One electron on the bare nuclei of methanol

The 6 nuclei of CH₄O are fixed by this idealized Z-matrix, in bohr and degrees:
C1
O2 C1 2.7
H3 C1 2.05 O2 110
H4 C1 2.05 O2 109 H3 −120
H5 C1 2.05 O2 110 H3 120
H6 O2 1.85 C1 107 H3 −60
One nonrelativistic electron in ℝ³ has H = −½Δ − Σ Zᵢ/rᵢ in atomic units. We enclose the deepest levels of this ion, CH₄O¹⁷⁺.

Bounds are rounded outwards (lower ones down, upper ones up). Percentages come from the printed numbers.

Near a nucleus Z, the other 5 attract by Φ + U₁ + U₂ + …, where the multipole Uₗ has the angular mean square (Mₗrˡ)²/(2l+1), so M₁ is the field. Its 1s level should be near e = −Z²/2 − Φ. Distances are shown rounded, but all sums use them unrounded.
C1: Φ = 8/2.7 + 3×1/2.05 + 1/3.69 ≈ 4.697, so e ≈ −22.697. The fields, 1.1 from O2, 0.24 from H3, 0.24 from H4, 0.24 from H5 and 1 more, combine to M₁ = 0.922; M₂ = 0.305 and M₃ = 0.249.
O2: Φ = 6/2.7 + 2×1/3.91 + 1/3.89 + 1/1.85 ≈ 3.532, so e ≈ −35.532. The fields, 0.82 from C1, 0.29 from H6, 0.066 from H4, 0.065 from H3 and 1 more, combine to M₁ = 0.951; M₂ = 0.315 and M₃ = 0.169.

Cutting space into disjoint balls and their exterior, with Neumann conditions, lowers every level. For a nucleus alone in a ball of radius d, the slopes of hydrogen's regular s and p solutions at Zd give floors, in units of Z²: O (d = 1.1) has its first two levels above −0.501×64 and −0.151×64; C (d = 0.9) has its first two levels above −0.504×36 and −0.183×36; H (d = 0.6) has no level under −2.557. In O2's ball the others attract by at most Σ Z/(distance − 1.1) ≈ 6/1.6 + 2×1/2.81 + 1/2.79 + 1/0.75, which rounds up to 6.2. The exterior's potential is harmonic, so it is lowest on some ball's surface. For each ball, here are that attraction, the floors under its first two levels, and the floor under the potential on its surface.
ball | others | first | second | surface
C1 | 7.5 | −25.7 | −14.1 | −14.2
O2 | 6.2 | −38.3 | −15.9 | −13.5
H6 (the worst H) | 9.1 | −11.7 | – | −10.8
So at most 2 levels lie under ρ = −15.9, set by O2's second level, and the ground energy is at least −38.3, against −162 for the united atom.

With that count, Temple's lower bound lies about σ²/(−15.9 − e) under the energy of a trial function with variance σ². A plain 1s has σ² ≈ M₁²/Z² + 9M₂²/2Z⁴ + 45M₃²/Z⁶. The factor 1 + Σ Uₗ(1/(lZ²) + r/((l+1)Z)), over l ≤ L, cancels those multipoles and gains about 9M₁²/4Z⁴ + 15M₂²/2Z⁶ + 525M₃²/8Z⁸.
C1: σ² ≈ 0.922²/36 + 0.305²/288 + 0.249²/1037 ≈ 0.024, and with every remainder bounded it is at most 0.025, costing 0.025/6.80 = 0.0037. Polarizing gains 0.0015 + 1.5×10⁻⁵ + 2.4×10⁻⁶, and leaves σ² ≤ 0.00057, 0.00013, 4.0×10⁻⁵ for L = 1, 2, 3.
O2: σ² ≈ 0.951²/64 + 0.315²/910 + 0.169²/5825 ≈ 0.014, and with every remainder bounded it is at most 0.015, costing 0.015/19.6 = 0.00077. Polarizing gains 0.00050 + 2.8×10⁻⁶ + 1.1×10⁻⁷, and leaves σ² ≤ 0.00014, 8.3×10⁻⁶, 2.5×10⁻⁶ for L = 1, 2, 3.

Lehmann's method treats the 2 functions together: if (H−λ)(H−ρ) is negative on the span of m of them, m levels lie between λ and ρ. Terms between sites are bounded by Cauchy–Schwarz. This and Ritz's upper bounds take 0.1 s of interval arithmetic. The table has each level's enclosure without polarization, its widths before rounding as L grows, and the best enclosure.
level | near | L=0 | widths at L=1, 2, 3 | best | width/Φ
1 | O2 | [−35.53253, −35.53180] | 7×10⁻⁶, 4×10⁻⁷, 1×10⁻⁷ | [−35.5323019, −35.5323016] | 8×10⁻⁶%
2 | C1 | [−22.7008, −22.6972] | 8×10⁻⁵, 2×10⁻⁵, 6×10⁻⁶ | [−22.698718, −22.698711] | 0.0001%

To more digits C1's e is in [−22.6972094, −22.6972093], so level 2 lies between 0.00150 and 0.00151 below it. The balls' −38.3 was 7.8% too low.